A particle in a floor plan of twelve rectangles

· · A B C D
· E F G · ·
· H · I J ·
K L · · · ·

The columns are 4, 4, 2, 1, 1 and 2 wide, and the rows, from the top, 1, 1, 4 and 3 high. Bound the lowest eigenvalue λ of the continuum −∇² in the lettered region, with ψ = 0 on its walls. Where is the coarse lower bound's slack?

Bounds are rounded outwards (lower ones down, upper ones up). Gaps come from the printed bounds.

Enlarging the region lowers λ, so the enclosing 14×9 box gives λ ≥ π²(1/196 + 1/81) ≥ 0.1722. Rounding it into a disc of the same area 61 also lowers it (Faber–Krahn), so λ ≥ 2.4048²π/61 ≥ 0.2978. Along a wall-to-wall chord of length ℓ, the kinetic energy is at least π²/ℓ² per unit probability. Summed over the axis-parallel chords through a point, 1/ℓ² is 1/64 + 1/64 = 1/32 in L; 1/64 + 1/49 = 113/3136 in E; 1/49 + 1/36 = 85/1764 in G; 1/36 + 1/36 = 1/18 in B; 1/64 + 1/16 = 5/64 in H; 1/64 + 1/9 = 73/576 in K; and no less in A, C, D, F, I and J. So λ ≥ π²/32 ≥ 0.3084.

The inscribed 4×8 rectangle EHL gives λ ≤ 5π²/64 ≤ 0.7711. A better trial state mixes the normalized ground states of two rectangles, each extended by zero: u₁ on EHL (4×8, level 0.7711) and u₂ on KL (8×3, level 1.251). Where they overlap, (∫uᵢuⱼ, ∫∇uᵢ·∇uⱼ) is (0.251, 0.0776) for u₁u₂. These are rounded to the safe side, and ψ = 5u₁ + u₂ has ∫ψ² ≥ 28.51 and ∫|∇ψ|² ≤ 21.3045, so λ ≤ 0.7473.

Hersch's method gives each shared edge its own number p, and adds p∫ψ² over that edge to the energy on one side and −p∫ψ² on the other, which changes nothing in total. Each rectangle then separates into intervals with these Robin coefficients at their ends (∞ at walls), and λ is at least the lowest rectangle's level. The table gives each interval's two coefficients and its ground state, with rounded constants and coordinates measured within the rectangle, and adds up the exact levels, each rounded down.

rectangle | x ends: ground state | y ends: ground state | level ≥
A | (∞, 2.05): sin(1.29x) | (−1.3, ∞): sinh(0.978(1−y)) | 1.664 − 0.956 = 0.708
B | (−2.05, 3.03): sinh(2.04(1−x) + 0.81) | (1.62, ∞): sin(2.20(1−y)) | −4.147 + 4.859 = 0.712
C | (−3.03, 3.03): exp(−3.03x) | (∞, ∞): sin(πy) | −9.181 + 9.869 = 0.688
D | (−3.03, ∞): sinh(3.03(2−x)) | (∞, ∞): sin(πy) | −9.181 + 9.869 = 0.688
E | (∞, 1.95): sin(0.699x) | (−0.93, ∞): sin(0.455(1−y)) | 0.489 + 0.207 = 0.696
F | (−1.95, −0.45): cosh(1.95(2−x) − 0.23) | (∞, 1.3): sin(2.12y) | −3.813 + 4.497 = 0.684
G | (0.45, ∞): sin(1.81(1−x)) | (1.84, −1.62): sinh(1.61y + 1.4) | 3.290 − 2.597 = 0.693
H | (∞, ∞): sin(πx/4) | (−0.08, 0.93): sin(0.250(4−y) + 0.26) | 0.616 + 0.062 = 0.678
I | (∞, 0.97): sin(2.02x) | (∞, −1.84): sinh(1.84y) | 4.075 − 3.386 = 0.689
J | (−0.97, ∞): sin(0.299(1−x)) | (∞, ∞): sin(πy/4) | 0.089 + 0.616 = 0.705
K | (∞, −0.65): sinh(0.642x) | (∞, ∞): sin(πy/3) | −0.413 + 1.096 = 0.683
L | (0.65, ∞): sin(0.599(4−x)) | (∞, 0.08): sin(0.570y) | 0.359 + 0.324 = 0.683

Hence λ ≥ 0.678, set by H. Subdividing tightens this. Each row below uses the optimal p on its grid for the lower bound, and Rayleigh–Ritz with piecewise biquadratic functions for the upper one. Graded parts grow as 1:3:5:… from both ends.

parts per side | numbers p | functions | lower | upper | gap/upper | time
1 | 12 | 25 | 0.681 | 0.733 | 7.1% | 9 ms
2 equal | 72 | 145 | 0.692 | 0.724 | 4.4% | 30 ms
4 equal | 336 | 673 | 0.704 | 0.719 | 2.1% | 60 ms
8 equal | 1440 | 2881 | 0.7110 | 0.7171 | 0.85% | 0.2 s
8 graded | 1440 | 2881 | 0.7137 | 0.7166 | 0.40% | 0.2 s
16 graded | 5952 | 11905 | 0.71558 | 0.71639 | 0.11% | 1.0 s

The certificate's 0.678 closes 91% of the gap between the chords' 0.3084 and the upper bound 0.71639.

With undivided rectangles, the best p makes all 12 levels equal, and their Lagrange multipliers act as probabilities. On the best trial state the 12 inequalities have a total slack of 0.71639 − 0.681 ≈ 0.035. The shares, uncertified, are:

rectangle | multiplier | trial probability | slack
H | 52.9% | 57.4% | 12.8%
L | 40.7% | 38.8% | 76.5%
K | 5.7% | 3.0% | 8.9%
E | 0.7% | 0.8% | 1.6%
the other eight together | <0.1% | <0.1% | 0.2%